Ground state of 22 particles with the Yukawa repulsion exp(−r)/r on a ring torus

22 identical classical particles lie on the torus (ρ − 3)² + z² = 1 (ρ is the distance from the z axis). Each of the 231 pairs adds v = exp(−r)/r, with r the straight-line distance. Enclose the lowest energy E₀ over all configurations.

Bounds are rounded outwards (lower ones down, upper ones up). Gaps come from the printed bounds.

The tangent in r² at r = 5.79 gives v ≥ 0.0023212 − 5.3486×10⁻⁵r² (rounded outwards). All points lie in a ball of squared radius 16, so Σ_pairs r² ≤ 7744, and E₀ ≥ 0.12. A regular 22-gon at ρ = 4 has the distances 1.139, 2.254, 3.323, 4.325, 5.239, 6.046, 6.73, 7.277, 7.676, 7.919, 8. Unrounded, they give v = 0.281, 0.0466, 0.0108, 0.00306, 0.00101, 0.000392, 0.000177, 9.50×10⁻⁵, 6.04×10⁻⁵, 4.60×10⁻⁵, 4.19×10⁻⁵, so E₀ ≤ 7.56.

The best of 600 numerical descents (point group C2), with its particles grouped by place on the meridian, and with distances and energies from the unrounded positions:
particles | ρ | z | azimuths φ (°) | nearest r | Σv within
5 | 2.58 to 2.76 | 0.91 to 0.97 | 36 112 174 239 307 | 1.82 to 1.93 | 0.080
12 | 3.67 to 3.99 | −0.75 to 0.75 | 0 21 50 79 108 142 174 206 239 273 301 331 | 1.82 to 1.99 | 0.682
5 | 2.58 to 2.76 | −0.97 to −0.91 | 73 142 207 269 345 | 1.82 to 1.93 | 0.080
Pairs between rows add 1.043 (1 with 2), 0.346 (1 with 3), 1.043 (2 with 3). The total, verified and rounded up, gives E₀ ≤ 3.274.

Let K(x, x′) = Σ_m K_m(s, s′) cos m(φ − φ′), s being the place on the meridian. If each K_m is a positive semidefinite form in a few functions of s, then Σ_ij K, with i = j included, is a sum of squares. Subtracting it and sharing the one-body terms among the pairs gives E₀ ≥ 231 min [v − 2K(x, x′) + W(x) + W(x′)] with W = −K(x, x)/21. With functions adapted to the trial configuration above, a semidefinite program picks K at sampled positions, and the minimum is then bounded rigorously on small cells that cover all positions. Its dual, the relaxed optimum, is a pair distribution that no configuration need have. The table gives its (uncertified) particle count and mean z in zones cut midway between the rows above. Gaps are relative to 22a|v′(a)| = 5.14, with a = 1.88 the median nearest distance.
functions for m = 0, 1, … | relaxed optimum | lower bound | gap | seconds
4 3 1 1 | 0.05 at 0.8, 21.91 at 0.01, 0.04 at −0.77 | 1.26 | 39% | 5.5
4 3 3 3 1 1 | 2.33 at 0.85, 17.3 at ≈0, 2.37 at −0.85 | 2.480 | 15% | 5.3
6 5 5 3 3 3 2 1 1 | 4.74 at 0.9, 12.72 at −0.01, 4.54 at −0.91 | 3.135 | 2.7% | 6.5
8 7 7 7 5 5 5 3 3 2 1 1 1 | 5.03 at 0.94, 11.8 at 0.01, 5.17 at −0.94 | 3.240 | 0.66% | 7.2
10 9 9 9 9 9 7 7 7 5 4 4 3 2 2 1 1 | 5.02 at 0.95, 11.96 at ≈0, 5.02 at −0.95 | 3.252 | 0.43% | 15

Of the best kernel's gap of 0.022 (with shares from unrounded values), 25% is the trial's Σ_ij K, led by m = 1 (10%), m = 3 (7%) and m = 8 (3%). Passing from sampled positions to whole cells loses 14%, and the rest is pairs above the minimum.

In all, 3.252 ≤ E₀ ≤ 3.274, a gap of 0.43% against the tangent's 61%.